Building the Kantorovich potential of three electrons on 8 sites of a square lattice

A finite lattice model has three electrons, at most one per site. The sites are A (0,0), B (1,0), C (0,1), D (1,1), E (0,2), F (1,2), G (1,3), H (2,3):

  A B
  C D
  E F
    G H

The Coulomb pair energy 60/r is rounded to w = 60, 42, 30, 27, 21, 20, 19, 17 at squared distances r² = 1, 2, 4, 5, 8, 9, 10, 13. The mean occupations are ρ = A 0.35, B 0.3, C 0.65, D 0.85, E 0.3, F 0.3, G 0.15, H 0.1. A plan is a mixture of configurations (lists of occupied sites) with these means, and V is the least mean repulsion of any plan. No quantum state with these occupations has less.

The pair energies are
   B  C  D  E  F  G  H
A 60 60 42 30 27 19 17
B    42 60 27 30 20 19
C       60 60 42 27 21
D          42 60 30 27
E             60 42 27
F                60 42
G                   60

Given any potential u on the sites, call a configuration's repulsion minus its sum of u its net energy. If c is the lowest of the 56 net energies, averaging gives V ≥ c + Σ u_i ρ_i. Start from u = 0. The lowest configuration is BEH, so V ≥ c = 27 + 19 + 27 = 73.

If every lowest configuration has at most k electrons in a set S, but ρ(S) > k, raising u on S by δ gains δ(ρ(S) − k), until a fuller configuration ties. Each step scans many sets for an S with a large gain. It lists the configurations that are lowest, then one that ties with them soonest and its present net energy.
1. S = ABCDEF has ρ = 2.75 but gets 2 from BEH. ADE has 3 there, at 114, so δ = 41. Now u = (41, 41, 41, 41, 41, 41, 0, 0), c = −9, V ≥ 103.75.
2. S = CD has ρ = 1.5 but gets at most 1 from ADE, BCF, BEH. CDH has 2 there, at 108 − 41 − 41 = 26, so δ = 35. Now u = (41, 41, 76, 76, 41, 41, 0, 0), c = −44, V ≥ 121.25.
3. S = BDG has ρ = 1.3 but gets 1 from ADE, BCF, CDH. CDG has 2 there, at 117 − 76 − 76 = −35, so δ = 9. Now u = (41, 50, 76, 85, 41, 41, 9, 0), c = −53, V ≥ 123.95.
4. S = DF has ρ = 1.15 but gets 1 from ADE, BCF, CDG, CDH. CDF has 2 there, at 162 − 76 − 85 − 41 = −40, so δ = 13. Now u = (41, 50, 76, 98, 41, 54, 9, 0), c = −66, V ≥ 125.9.
5. S = BD has ρ = 1.15 but gets 1 from ADE, BCF, CDF, CDG, CDH. BCD has 2 there, at 162 − 50 − 76 − 98 = −62, so δ = 4. Now u = (41, 54, 76, 102, 41, 54, 9, 0), c = −70, V ≥ 126.5.
6. S = ABDFGH has ρ = 2.05 but gets 2 from ADE, BCD, BCF, CDF, CDG, CDH. ADF has 3 there, at 129 − 41 − 102 − 54 = −68, so δ = 2. Now u = (43, 56, 76, 104, 41, 56, 11, 2), c = −74, V ≥ 126.6.

The lowest configurations can now be mixed into ρ, and such a plan attains the bound:
probability | configuration | repulsion | sum of u
0.3 | ADE | 42 + 30 + 42 = 114 | 188
0.15 | BCD | 42 + 60 + 60 = 162 | 236
0.15 | BCF | 42 + 30 + 42 = 114 | 188
0.15 | CDG | 60 + 27 + 30 = 117 | 191
0.1 | CDF | 60 + 42 + 60 = 162 | 236
0.1 | CDH | 60 + 21 + 27 = 108 | 182
0.05 | ADF | 42 + 27 + 60 = 129 | 203
Hence V = 0.3·114 + 0.15·162 + 0.15·114 + 0.15·117 + 0.1·162 + 0.1·108 + 0.05·129 = 126.6, which is 45.64 below the mean field, Σ_{i<j} w_ij ρ_i ρ_j = 172.24. Relative to that 45.64, the gap was 117% initially, 50% after step 1, 5.8% after step 3 and 0.22% after step 5.

Since c doesn't depend on ρ, the same u is a tangent bound for every other density:
charge moved | tangent bound | exact | an optimal plan
0.05 from C to D | 126.6 + 0.05·28 = 128 | 128.1 | 0.25 ADE + 0.15 BCD + 0.15 CDG + 0.1 ADF + 0.1 BCF + 0.1 CDF + 0.1 CDH + 0.05 BDE
0.05 from H to E | 126.6 + 0.05·39 = 128.55 | 128.55 | 0.35 ADE + 0.15 BCD + 0.15 BCF + 0.15 CDF + 0.15 CDG + 0.05 CDH
0.25 from A to B | 126.6 + 0.25·13 = 129.85 | 130.35 | 0.25 BDE + 0.15 BCD + 0.15 BCF + 0.15 CDG + 0.1 CDF + 0.1 CDH + 0.05 ADE + 0.05 ADF
0.3 from E to F | 126.6 + 0.3·15 = 131.1 | 131.1 | 0.35 ADF + 0.15 BCD + 0.15 BCF + 0.15 CDG + 0.1 CDF + 0.1 CDH